Spin-polarized electrons in the n = 2 Landau level at ν = 1/3 with Thomas–Fermi repulsion: bounds in the thermodynamic limit

Spin-polarized electrons are restricted to the n = 2 Landau level of the infinite plane, at filling ν = 1/3. In units of the magnetic length ℓ and e²/ℓ, the potential's Fourier transform is 2πf(q)/q with f = q/(1/2 + q), the level's form factor is F(q) exp(−q²/4) with F = 1 − q² + (1/8) q⁴, and a uniform background cancels the q = 0 term. Bound e, the least energy per particle of a translation-invariant state.

Bounds are rounded outwards (lower ones down, upper ones up). Gaps come from the printed numbers.

A full level has the exchange energy −X, with X = ½∫ f F² exp(−q²/2) dq ≈ 0.20827 (rounded up), and uniform Hartree–Fock has e₀ = −νX ≈ −0.0694. Fourier components b_G of the local filling add Σ b_G² U(G)/(2ν), where U is the direct minus the exchange potential. These periodic states (the crystals are triangular), averaged over translations, bound e from above. Each shows its first shells with |b_G| > 0.002, with U at the unrounded G, and r collects the other shells and the rounding.
Stripes of wave number 1.05, G ≈ 1.05, 2.10, 4.20: e₀ + (3/2)·[2·0.276²·(−0.142) + 2·0.138²·(−0.079) + 2·0.069²·(−0.064) + r] ≤ −0.107, with r ≈ −0.0002.
Electron crystal, G ≈ 1.56, 2.69, 3.11: e₀ + (3/2)·[6·0.182²·(−0.075) + 6·0.055²·(−0.084) + 6·0.029²·(−0.077) + r] ≤ −0.094, with r ≈ −0.0001.
Two-electron bubbles, G ≈ 1.10, 1.90, 2.20: e₀ + (3/2)·[6·0.172²·(−0.138) + 6·0.013²·(−0.071) + 6·0.021²·(−0.083) + r] ≤ −0.1113, with r ≈ −0.0032.
Three-electron bubbles, G ≈ 0.90, 1.56, 1.80: e₀ + (3/2)·[6·0.170²·(−0.129) + 6·0.006²·(−0.075) + 6·0.027²·(−0.068) + r] ≤ −0.108, with r ≈ −0.0033.

The pair projector on relative angular momentum m has the Fourier transform 4π L_m(q²) exp(−q²/2), with Laguerre's L_m. A positive-definite interaction costs at least its Hartree energy less its self-energy, which for that projector is ν − (−1)^m per particle. Pairs with even m don't occur, so their energies can be changed freely, and the others can be lowered. So add any pair energies w_m with w_m ≤ 0 for odd m and P(q) = f F² + 2q Σ w_m L_m(q²) ≥ 0 for q ≥ 0. Then e ≥ −X − (2/3) Σ_even w_m + (4/3) Σ_odd w_m.
With w₀, …, w₆ = −0.0629, 0, −0.0369, −0.0099, −0.0523, −0.0074, 0.0001, Σ w_m L_m(x) = −0.1693 + 0.3491 x − 0.4529 x²/2! + 0.2911 x³/3! − 0.0878 x⁴/4! + 0.0068 x⁵/5! + 0.0001 x⁶/6!, at x = q². An exact root count shows P ≥ 0, with local minima of 0.00010 at q ≈ 1.10, 0.0035 at q ≈ 2.48 and 0.28 at q ≈ 3.73. So e ≥ −0.20827 + (−2/3)·(−0.152) + (4/3)·(−0.0173) ≥ −0.1301.
With w₀, …, w₈ = −0.0709, 0, −0.0399, −0.0138, −0.0568, −0.0103, −0.0018, 0, 0.0003, Σ w_m L_m(x) = −0.1932 + 0.4083 x − 0.5437 x²/2! + 0.3632 x³/3! − 0.1143 x⁴/4! + 0.0043 x⁵/5! + 0.0066 x⁶/6! − 0.0024 x⁷/7! + 0.0003 x⁸/8!, at x = q². An exact root count shows P ≥ 0, with local minima of 0.00016 at q ≈ 1.12, 0.0028 at q ≈ 2.39 and 0.075 at q ≈ 3.42. So e ≥ −0.20827 + (−2/3)·(−0.1691) + (4/3)·(−0.0241) ≥ −0.1277.

The table gives the best such bound, with w_m to six places, as more m are used, so its rows are separate certificates that can beat the more coarsely rounded working above. It also describes the dual optimum (uncertified): the rings where P = 0, which carry all its structure factor, and its pairs per particle in each channel, which would be 2/3 without correlations.
m ≤ | e ≥ | gap | first rings, q | pairs, m = 1, 3, … | time
0 | −0.2083 | 232% | – | – | 20 ms
2 | −0.2083 | 232% | – | – | 0.2 s
4 | −0.2083 | 232% | – | – | 0.3 s
6 | −0.1296 | 44% | 1.10, 2.48, 3.78 | 0.67, 0, 0 | 0.1 s
8 | −0.1274 | 38% | 1.12, 2.40, 3.48 | 0.61, 0, 0, 0.80 | 0.5 s
12 | −0.1274 | 38% | 1.13, 2.40, 3.47 | 0.60, 0, 0, 0.85 | 0.3 s
20 | −0.1273 | 38% | 1.12, 2.38, 3.37 | 0.61, 0, 0, 0.94 | 0.4 s
32 | −0.1272 | 38% | 1.12, 2.36, 3.13 | 0.60, 0, 0, 1.02 | 0.7 s
So −0.1272 ≤ e ≤ −0.1113, with the lower bound from the row m ≤ 32, whose own certificate isn't printed. Gaps are shares of e₀ − (−0.1113) = 0.0419, and include the trial state's error.

Other fillings, with m ≤ 20:
ν | e ≥ | e ≤ | best state tried
1/6 | −0.0917 | −0.0833 | electron crystal
1/4 | −0.1106 | −0.0983 | two-electron bubbles
2/5 | −0.1399 | −0.1205 | three-electron bubbles
1/2 | −0.1529 | −0.1349 | stripes of wave number 1